The transverse-field Ising model on a square orthobicupola, at Γ = 2

With Pauli matrices on 16 sites, H = C − Γ Σ Xᵢ and C = Σ J ZᵢZⱼ over 32 bonds:
J = 2 on 3–4, 4–14, 7–8, 7–16
J = 1 on 1–2, 1–9, 1–13, 2–9, 2–13, 3–10, 3–14, 4–5, 4–10, 5–6, 6–7, 7–12, 8–12, 8–16, 10–11, 11–12, 14–15, 15–16
J = −1 on 1–8, 2–3, 5–11, 5–15, 6–11, 6–15, 9–10, 9–12, 13–14, 13–16
Bound the lowest energy E₀.

Bounds are rounded outwards (lower ones down, upper ones up), and the values g(b) are rounded down before they are summed. Errors come from the printed bounds.

C is least, −20, in 16 configurations, such as {1…8,11,15} down, which frustrates 1–2, 3–4, 4–5, 5–6, 6–7, 7–8. So −20 − 16×2 = −52 ≤ E₀ ≤ −32, the energy with every X = 1. Give each site half of its bonds' energy, of size at most ½Σ|J|. Xᵢ anticommutes with that, so E₀ ≥ −10×√(2² + 2²) − 4×√(2² + 2.5²) − 2×√(2² + 3²) ≥ −48.302. That ignores frustration. Sharing out only 0.6C, and bounding the rest by C's minimum, E₀ ≥ −0.4×20 − 10×√(2² + 1.2²) − 4×√(2² + 1.5²) − 2×√(2² + 1.8²) ≥ −46.706.

No off-diagonal element is positive, so E₀ ≥ min Hψ/ψ over configurations, for any ψ > 0 (Barta). Take ψ = r^(C/2) with r = 0.821. If flipping site i raises C by 2bᵢ, then Hψ/ψ = Σ g(bᵢ) with g(b) = −b/2 − 2×0.821ᵇ, which is at least −3.613 at b = 6, −3.247 at 5, −2.909 at 4, −2.607 at 3, −2.349 at 2, −2.142 at 1, −2 at 0, −1.937 at −1, −1.968 at −2, −2.115 at −3, −2.403 at −4, −2.862 at −5, −3.531 at −6. The worst configuration at 8 of the 25 values of C:
C | configurations | down spins of the worst | Hψ/ψ
−20 | 16 | {1…8,11,15} | 2g(5) + 6g(4) + 2g(2) + 2g(1) + 4g(0) ≥ −40.93
−18 | 60 | {1…7,11,15} | g(5) + 6g(4) + g(3) + 2g(2) + g(1) + 4g(0) + g(−1) ≥ −40.085
−16 | 166 | {1,3…8,11,15} | 2g(5) + 5g(4) + 2g(2) + g(1) + 4g(0) + g(−1) + g(−2) ≥ −39.784
−4 | 7436 | {3,4,5,7,9,10,12,13,14} | 3g(4) + g(3) + 4g(2) + 3g(0) + 2g(−1) + g(−2) + g(−5) + g(−6) ≥ −38.965
4 | 5656 | {1,4,9,10,13} | 2g(4) + g(3) + 3g(2) + 3g(0) + g(−1) + 2g(−2) + g(−4) + 2g(−5) + g(−6) ≥ −39.003
12 | 1624 | {1,2,11,15} | 2g(4) + 6g(0) + 2g(−1) + 2g(−4) + 2g(−5) + 2g(−6) ≥ −39.284
28 | 12 | {1,2,9,13} | 4g(0) + 6g(−4) + 4g(−5) + 2g(−6) ≥ −40.928
32 | 2 | {1,2,5,6,9,13} | 2g(−2) + 10g(−4) + 4g(−5) ≥ −39.414
The other 17 values of C give at least −39.834, so Barta's bound is E₀ ≥ −40.93.

The eigenvector certifies −36.71577 ≤ E₀ ≤ −36.71576. It has mean X ≈ 0.85, and weight ≈ 0.041 on the 16 minima of C. Optimized Barta and Rayleigh bounds, with sizes counted after symmetry, and errors from that upper end relative to the 4.71576 that it gains below −32:
  log ψ ∝ C (1 parameter, 0.1 s): −40.924 (89%) and −36.439 (5.9%)
  a weight per bond (17 parameters, 0.2 s): −39.389 (57%) and −36.504 (4.5%)
  + ZᵢZⱼ at distance 2 (44 parameters, 2 s): −37.658 (20%) and −36.680 (0.76%)
  + all ZᵢZⱼ (66 parameters, 3 s): −37.356 (14%) and −36.7064 (0.20%)
  + any function of each bᵢ (89 parameters, 8 s): −37.059 (7.3%) and −36.7110 (0.10%)
Minimizing ⟨H⟩ subject only to ⟨O†O⟩ ≥ 0 needs no enumeration. It gives −37.376 (14%; 208 moments) with O spanned by 1 and single Paulis and −37.376 (14%; 635 moments, 0.2 s) with bond ZZ too.

The two simple lower bounds at other fields, each retuned, with wC shared out among the sites and the rest bounded by C's minimum:
Γ | w | anticommutation ≥ | r | Barta ≥ | E₀ ≤
0.25 | 0.05 | −23.40 | 0.563 | −21.62 | −20.85
1 | 0.3 | −33.36 | 0.733 | −28.70 | −25.54
3 | 0.9 | −60.06 | 0.8663 | −54.77 | −51.20
10 | 1 | −164.10 | 0.9529 | −162.41 | −161.04